Squares of differential operators for a quartic dispersion

(a) On the line, with p = −i d/dx, let H = p⁴ − 2p² + (1/2)x⁴ + (1/2)x². Enclose E₀, the infimum of ⟨H⟩.
(b) As in (a), with H = p⁴ − 3p² + (1/2)x⁴ + (1/2)x².
(c) As in (a), with H = p⁴ − 4p² + (1/2)x⁴ + (1/2)x².

Bounds are rounded outwards (lower ones down, upper ones up). Gaps and percentages come from the rounded numbers as printed.

(a) H is real, so take ψ real. Products are reduced by parts: ∫fψψ′ = −½∫f′ψ², ∫fψ′ψ″ = −½∫f′ψ′² and ∫fψψ″ = ∫(½f″ψ² − fψ′²).

The squares
  ‖ψ″ + (13/12)ψ‖² = ⟨p⁴ − (13/6)p² + 169/144⟩
  (1/2)‖x²ψ − (5/24)ψ‖² = ⟨(1/2)x⁴ − (5/24)x² + 25/1152⟩
  (1/6)‖ψ′ + 2xψ‖² = ⟨(1/6)p² + (2/3)x² − 1/3⟩
  (1/24)‖xψ‖² = ⟨(1/24)x²⟩
add up to ⟨H + 331/384⟩, so E₀ ≥ −331/384 > −0.862.

Mixing xψ′ into the squares does better:
  ‖ψ″ + (7/10)x²ψ + (47/40)xψ′ + (19/20)ψ‖² = ⟨p⁴ − (31/1600)px²p − (123/40)p² + (49/100)x⁴ − (91/80)x² + 949/800⟩
  (1/100)‖x²ψ + (1/4)xψ′ − (3/2)ψ‖² = ⟨(1/1600)px²p + (1/100)x⁴ − (3/80)x² + 21/800⟩
  (3/160)‖xψ′ + (2/3)ψ‖² = ⟨(3/160)px²p − 1/240⟩
  (43/40)‖ψ′ + (53/43)xψ‖² = ⟨(43/40)p² + (2809/1720)x² − 53/40⟩
  (9/215)‖xψ‖² = ⟨(9/215)x²⟩
These add up to ⟨H − 7/60⟩, so E₀ ≥ 7/60 > 0.116.

The state e^(−x²/2) has ⟨p⁴⟩ = 3/4, ⟨p²⟩ = 1/2, ⟨x⁴⟩ = 3/4 and ⟨x²⟩ = 1/2, so E₀ ≤ 3/4 − 1 + 3/8 + 1/4 = 3/8 = 0.375.

The state (1 − x²/6)e^(−x²/3) has ⟨p⁴⟩ = 131/153, ⟨p²⟩ = 29/51, ⟨x⁴⟩ = 171/272 and ⟨x²⟩ = 31/68, so E₀ ≤ 131/153 − 58/51 + 171/544 + 31/136 = 1279/4896 < 0.262.

So 0.116 ≤ E₀ ≤ 0.262, a gap of 12% of the height above the least value of H's Weyl symbol (1.23). Numerically (uncertified) E₀ ≈ 0.2251. On the same scale the lower bounds −0.862 and 0.116 miss it by 88% and 8.9%, and the upper bounds 0.375 and 0.262 by 12% and 3.0%.

(b) The squares
  ‖ψ″ + (31/20)ψ‖² = ⟨p⁴ − (31/10)p² + 961/400⟩
  (1/2)‖x²ψ − (3/20)ψ‖² = ⟨(1/2)x⁴ − (3/20)x² + 9/800⟩
  (1/10)‖ψ′ + (9/4)xψ‖² = ⟨(1/10)p² + (81/160)x² − 9/40⟩
  (23/160)‖xψ‖² = ⟨(23/160)x²⟩
add up to ⟨H + 1751/800⟩, so E₀ ≥ −1751/800 > −2.189.

Mixing xψ′ into the squares does better:
  ‖ψ″ + (7/10)x²ψ + (7/6)xψ′ + (6/5)ψ‖² = ⟨p⁴ − (7/180)px²p − (107/30)p² + (49/100)x⁴ − (77/100)x² + 36/25⟩
  (1/100)‖x²ψ + (5/3)xψ′ − (2/3)ψ‖² = ⟨(1/36)px²p + (1/100)x⁴ − (19/300)x² + 7/450⟩
  (1/90)‖xψ′ + ψ‖² = ⟨(1/90)px²p⟩
  (17/30)‖ψ′ + (26/17)xψ‖² = ⟨(17/30)p² + (338/255)x² − 13/15⟩
  (2/255)‖xψ‖² = ⟨(2/255)x²⟩
These add up to ⟨H + 53/90⟩, so E₀ ≥ −53/90 > −0.589.

The state e^(−3x²/4) has ⟨p⁴⟩ = 27/16, ⟨p²⟩ = 3/4, ⟨x⁴⟩ = 1/3 and ⟨x²⟩ = 1/3, so E₀ ≤ 27/16 − 9/4 + 1/6 + 1/6 = −11/48 < −0.229.

The state (1 − x²/4)e^(−3x²/8) has ⟨p⁴⟩ = 91/64, ⟨p²⟩ = 55/72, ⟨x⁴⟩ = 44/81 and ⟨x²⟩ = 10/27, so E₀ ≤ 91/64 − 55/24 + 22/81 + 5/27 = −2141/5184 < −0.413.

So −0.589 ≤ E₀ ≤ −0.413, a gap of 9.8% of the height above the least value of H's Weyl symbol (1.79). Numerically (uncertified) E₀ ≈ −0.4639. On the same scale the lower bounds −2.189 and −0.589 miss it by 96% and 7.0%, and the upper bounds −0.229 and −0.413 by 13% and 2.8%.

(c) The squares
  ‖ψ″ + 2ψ‖² = ⟨p⁴ − 4p² + 4⟩
  (1/2)‖x²ψ‖² = ⟨(1/2)x⁴⟩
  (1/2)‖xψ‖² = ⟨(1/2)x²⟩
add up to ⟨H + 4⟩, so E₀ ≥ −4.

Mixing xψ′ into the squares does better:
  ‖ψ″ + (7/10)x²ψ + (47/40)xψ′ + (61/40)ψ‖² = ⟨p⁴ − (31/1600)px²p − (169/40)p² + (49/100)x⁴ − (133/400)x² + 1547/800⟩
  (1/100)‖x²ψ + (1/4)xψ′ + (3/4)ψ‖² = ⟨(1/1600)px²p + (1/100)x⁴ + (3/400)x² + 3/800⟩
  (3/160)‖xψ′ + (1/3)ψ‖² = ⟨(3/160)px²p − 1/240⟩
  (9/40)‖ψ′ + (17/9)xψ‖² = ⟨(9/40)p² + (289/360)x² − 17/40⟩
  (1/45)‖xψ‖² = ⟨(1/45)x²⟩
These add up to ⟨H + 181/120⟩, so E₀ ≥ −181/120 > −1.509.

The state e^(−3x²/4) has ⟨p⁴⟩ = 27/16, ⟨p²⟩ = 3/4, ⟨x⁴⟩ = 1/3 and ⟨x²⟩ = 1/3, so E₀ ≤ 27/16 − 3 + 1/6 + 1/6 = −47/48 < −0.979.

The state (1 − x²/3)e^(−x²/2) has ⟨p⁴⟩ = 91/36, ⟨p²⟩ = 55/54, ⟨x⁴⟩ = 11/36 and ⟨x²⟩ = 5/18, so E₀ ≤ 91/36 − 110/27 + 11/72 + 5/36 = −271/216 < −1.254.

So −1.509 ≤ E₀ ≤ −1.254, a gap of 9.7% of the height above the least value of H's Weyl symbol (2.63). Numerically (uncertified) E₀ ≈ −1.3659. On the same scale the lower bounds −4.000 and −1.509 miss it by 100% and 5.4%, and the upper bounds −0.979 and −1.254 by 15% and 4.3%.